A ground-state bootstrap for the ladder with Ising legs and Heisenberg rungs in a field

Each cell n ∈ ℤ has two spins ½, with Pauli matrices (Xₙ, Yₙ, Zₙ) and (X′ₙ, Y′ₙ, Z′ₙ), and

H = Σₙ [XₙXₙ₊₁ + X′ₙX′ₙ₊₁ + 0.25 (XₙX′ₙ + YₙY′ₙ + ZₙZ′ₙ) − 0.5 (Zₙ + Z′ₙ)].

Without a trial state, bound ⟨Zₙ⟩ and the energy per cell, e, in every translation-invariant ground state.

Bounds are rounded outwards (lower ones down, upper ones up). Widths and percentages come from the printed bounds.

A ground state is stationary and no local operator A can lower its energy, so ⟨[H, A]⟩ = 0 and ⟨A†[H, A]⟩ ≥ 0. For example,

[H, Xₙ] = 2i(−0.5Yₙ + 0.25YₙZ′ₙ − 0.25ZₙY′ₙ),
[H, Zₙ] = 2i(0.25XₙY′ₙ − 0.25YₙX′ₙ − Xₙ₋₁Yₙ − YₙXₙ₊₁),
[H, X′ₙ] = 2i(−0.5Y′ₙ − 0.25YₙZ′ₙ + 0.25ZₙY′ₙ),
[H, Z′ₙ] = 2i(−0.25XₙY′ₙ + 0.25YₙX′ₙ − X′ₙ₋₁Y′ₙ − Y′ₙX′ₙ₊₁).

A semidefinite program over locally translation-invariant density matrices on five spins (ordered 1, 1′, 2, …) gives only ⟨Zₙ⟩ ≥ −1. Each line adds one equation, or the real part of one inequality, rescaled and with its strings translated to the origin. It was picked for its gain and brevity, from up to 12 violated ones tried at that step. Its value at the previous optimum and the program's new bound follow. Any last steps that gained almost nothing are left out.
- A = X₁ + iY₁: ⟨4Z₁ + 2Z′₁ − X₁X′₁ − Y₁Y′₁ − 2Z₁Z′₁ − 8X₁X₂⟩ ≥ 4 (was −4.00), and now ⟨Zₙ⟩ ≥ −0.849.
- A = 3X₁ + X′₁: ⟨9Z₁ + Z′₁ − 2Y₁Y′₁ − 2Z₁Z′₁⟩ ≥ 0 (was −4.67), and now ⟨Zₙ⟩ ≥ −0.463.
- A = Y₁Z′₁X₂: ⟨4Z₁Z′₁ + X′₁X₂ − X₁X₂ + 2X₁Z′₁X₂ − 2Y₁Z′₁Y₂ − 4Y₁Y′₁X₂X′₂ + Y₁Z′₁Y₂Z′₂ − Y₁Z′₁Z₂Y′₂ − 4X′₁Y₂Y′₂X₃ + 4X₁Z₂Z′₂X₃⟩ = 0 (was −7.70), and now ⟨Zₙ⟩ ≥ −0.372.
- A = 2X₁ + X′₁: ⟨8Z₁ + 2Z′₁ − Y₁Y′₁ − Z₁Z′₁⟩ ≥ 0 (was −0.65), and now ⟨Zₙ⟩ ≥ −0.335.

Starting afresh from ⟨Zₙ⟩ ≤ 1:
- A = X₁Y₂: ⟨4Z₁ + 2X₁X₂ − 2Y₁Y₂ + Y₁Z′₁Y₂ − Z₁Y′₁Y₂ − X₁X₂Z′₂ + X₁Z₂X′₂ + 4X₁Z₂X₃⟩ = 0 (was 4.00), and now ⟨Zₙ⟩ ≤ 0.887.
- A = 3X′₁ + iY′₁: ⟨6Z₁ + 20Z′₁ − X₁X′₁ − 9Y₁Y′₁ − 10Z₁Z′₁ − 8X′₁X′₂⟩ ≥ 12 (was −3.86), and now ⟨Zₙ⟩ ≤ 0.850.
- A = Z₁X′₁Y₂: ⟨Y′₁Y₂ − Y₁Y₂ + 2Z₁X′₁X₂ − 2Z₁Y′₁Y₂ − Z₁X′₁X₂Z′₂ + Z₁X′₁Z₂X′₂ + 4Z₁X′₁Z₂X₃ − 4X₁Y₂X′₂Y₃⟩ = 0 (was −1.34), and now ⟨Zₙ⟩ ≤ 0.836.

Starting afresh from e ≤ 2.390:
- A = 2Y₁Y′₁ − Z₁Z′₁: ⟨Z₁ + Z′₁ − 4X′₁X₂ − 5X₁X₂ − 5X′₁X′₂ − 4X₁X′₂⟩ ≥ 0 (was −16.72), and now e ≤ 1.558.
- A = X′₁ + iY₁Z′₁ − iZ₁Y′₁: ⟨6Z₁ + 4Z′₁ + 4X₁X′₁ − 5Y₁Y′₁ − 5Z₁Z′₁ + 16X′₁X₂ − 16X₁X₂ − 16X′₁X′₂ + 16X₁X′₂⟩ ≥ 4 (was −55.33), and now e ≤ 0.426.
- A = 2X₁X′₁ + iX₁Y′₁: ⟨10Z₁ + 10Z′₁ − X₁X′₁ − Y₁Y′₁ − 8Z₁Z′₁ − 8X′₁X′₂⟩ ≥ 8 (was −20.05), and now e ≤ 0.127.

The state may be averaged over complex conjugation and over the Pauli strings that commute with H, which settles many equations. With the remaining ones that fit the window (for single strings A within it), and the inequalities of all A on k adjacent spins, the bounds are as follows. Widths are those of e, relative to the estimate |e| ≈ 2.3794 from the trial state below.

spins | k | equations | ⟨Zₙ⟩ | e | width / |e| | time
4 | 1 | 2 | −0.442 to 1 | −2.401 to −0.749 | 69% | 0.1 s
5 | 2 | 13 | −0.064 to 0.816 | −2.38046 to −0.754 | 68% | 0.6 s
6 | 3 | 80 | 0.052 to 0.724 | −2.3803 to −1.134 | 52% | 13 s

A matrix-product state of bond dimension 16 has ⟨Zₙ⟩ = 0.1974 and proves e ≤ −2.3794. On five spins:

conditions | ⟨Zₙ⟩
equations only | −0.879 to 0.831
equations, k = 1 | −0.255 to 0.821
equations, k = 2 | −0.064 to 0.816
e ≤ −2.3794 only | 0.160 to 0.232
equations, k = 2, e ≤ −2.3794 | 0.190 to 0.202

The interval from commutators, of width 0.880, is 12 times wider than the one from the trial energy, of width 0.072. On five spins positivity alone gives e ≥ −2.38072, and commutators raise that to −2.38046, closing about 20% of its gap to −2.3794. Without a trial state, the best bounds are 0.052 ≤ ⟨Zₙ⟩ ≤ 0.724 and −2.3803 ≤ e ≤ −1.134. They come from the first table's row for six spins. The programs' certificates are not printed.